Is there a gap in a chain of 4 species with biased exchange?

Each site of an infinite chain has the states |0⟩, |1⟩, |2⟩, |3⟩, and H = Σhᵢ, where hᵢ acts on 2 consecutive sites as P₁ + P₂ + P₃ + P₄ + P₅ + P₆, with orthogonal projectors on
P₁: |01⟩ − 2|10⟩
P₂: |02⟩ − 3|20⟩
P₃: |03⟩ − 3|30⟩
P₄: |12⟩ − 2|21⟩
P₅: |13⟩ − 4|31⟩
P₆: |23⟩ − 2|32⟩
Bound Δ, the infimum of the positive spectrum over all finite defects and domain walls between zero-energy states.

All bounds are rounded outwards (lower ones down, upper ones up). The percentage after “at least” comes from the printed bounds, and is rounded down.

The moves conserve the counts N(1), N(2) and N(3). Up to period 3, the repeating patterns on which no term acts are 0, 1, 2 and 3.

Upper bounds. H maps a finite defect in such patterns only to other shapes and positions of it, and any positive level among these is at least Δ (z is the Bloch phase per step, tried at ±1). A search of hundreds of defects for low levels gave these examples:
- …111 3 111… only hops, in steps of 1. On it 17H = 17 − 4z − 4z⁻¹. At z = 1 this is 9/17.
- …000 2 000… only hops, in steps of 1. On it 10H = 10 − 3z − 3z⁻¹. At z = 1 this is 2/5.
- …000 1 000… only hops, in steps of 1. On it 5H = 5 − 2z − 2z⁻¹. At z = 1 this is 1/5.

On 3 sites, h₁+h₂ splits the strings on which it acts into connected classes. Those with the lowest nonzero levels are:
001 010 100 (and 5 more with this spectrum): [[1,−2,0], [−2,5,−2], [0,−2,4]]/5, eigenvalues 0, 3/5, 7/5
002 020 200 (and 3 more with this spectrum): [[1,−3,0], [−3,10,−3], [0,−3,9]]/10, eigenvalues 0, 7/10, 13/10
012 021 102 120 201 210: [[4,−4,−4,0,0,0], [−4,9,0,0,−3,0], [−4,0,9,−3,0,0], [0,0,−3,11,0,−4], [0,−3,0,0,11,−4], [0,0,0,−4,−4,16]]/10, characteristic polynomial x(x − 2)(10x² − 20x + 9)², eigenvalues 0, (10 − √10)/10 (×2), (10 + √10)/10 (×2), 2
013 031 103 130 301 310: [[44,−40,−68,0,0,0], [−40,177,0,0,−51,0], [−68,0,153,−51,0,0], [0,0,−51,163,0,−40], [0,−51,0,0,187,−68], [0,0,0,−40,−68,296]]/170, characteristic polynomial x(x − 2)(850x² − 1700x + 777)², eigenvalues 0, 0.707 (×2), 1.29 (×2), 2
023 032 203 230 302 320: [[3,−4,−3,0,0,0], [−4,9,0,0,−3,0], [−3,0,10,−3,0,0], [0,0,−3,11,0,−4], [0,−3,0,0,10,−3], [0,0,0,−4,−3,17]]/10, eigenvalues 0, 7/10 (×2), 13/10 (×2), 2

Lower bounds. Let εₘ be the least nonzero level of m consecutive terms with open ends. Terms more than 1 apart commute, so their products are ≥ 0, and ‖h‖ ≤ 1. Squaring the block and adding its translates, as Knabe did, then gives Δ ≥ (mεₘ − 1)/(m − 1). A semidefinite program also finds a γ for which H² − γH splits into positive m-term pieces and positive distant products, so Δ ≥ γ.
m | largest matrix | εₘ ≥ | in the class of | Knabe | unknowns in the program | γ | seconds
2 | 6 | 3/5 | 001 | 1/5 | 6 | 0.200000 | 0.06
3 | 24 | 0.4343 | 0001 | 0.151 | – | not run | 0.03
4 | 60 | 0.3527 | 00001 | 0.136 | – | not run | 0.08
5 | 180 | 0.3071 | 000001 | 0.133 | – | not run | 0.3

A short certificate, checked exactly, is M = {h₁,h₂} + ΣᵢΣ_P aᵢ(P) Pᵢ ≥ 0, where h = ΣP:
projector | a₁, a₂ | 1 − Σa
P₁, P₄, P₆ | 2/5, 2/5 | 1/5
P₂, P₃, P₅ | 1/2, 3/10 | 1/5
The anticommutators have total weight 1 at distance 1, as in H², and farther terms commute and have products ≥ 0. So the translates of M add up to at most H² − (1/5)H, and Δ ≥ 1/5. On the tightest classes of connected states on which a term acts, M is
001 010 100 (and 5 more with this spectrum): [[2,−6,4], [−6,18,−12], [4,−12,8]]/25, eigenvalues 0 (×2), 28/25
002 020 200 (and 3 more with this spectrum): [[3,−12,9], [−12,50,−42], [9,−42,45]]/100, characteristic polynomial x(5000x² − 4900x + 273), eigenvalues 0, 0.0593, 0.921
012 021 102 120 201 210: [[24,−28,−28,12,12,0], [−28,53,16,0,−45,12], [−28,16,51,−39,0,12], [12,0,−39,71,16,−84], [12,−45,0,16,89,−84], [0,12,12,−84,−84,192]]/100, eigenvalues 0, 0.0341, 0.0754, 0.905, 0.984, …
013 031 103 130 301 310: [[206,−240,−380,204,120,0], [−240,885,160,0,−837,204], [−380,160,867,−591,0,120], [204,0,−591,689,160,−880], [120,−837,0,160,1513,−1524], [0,204,120,−880,−1524,3904]]/1700, eigenvalues 0, 0.0404, 0.0648, 0.839, 0.907, …
023 032 203 230 302 320: [[17,−24,−24,9,12,0], [−24,53,12,0,−42,9], [−24,12,66,−42,0,12], [9,0,−42,71,12,−88], [12,−42,0,12,66,−60], [0,9,12,−88,−60,203]]/100, characteristic polynomial x(5000x² − 4900x + 273)(25000x³ − 94500x² + 74765x − 6477), eigenvalues 0, 0.0593, 0.0986, 0.921, 0.969, …
123 132 213 231 312 321: [[204,−224,−224,80,80,0], [−224,377,136,0,−300,80], [−224,136,367,−260,0,80], [80,0,−260,628,136,−728], [80,−300,0,136,788,−728], [0,80,80,−728,−728,1632]]/850, eigenvalues 0, 0.0682, 0.107, 0.828, 0.896, …

The certificate meets the last defect's level, so Δ = 1/5 exactly. The level ε₅ exceeds Δ by at least 53%.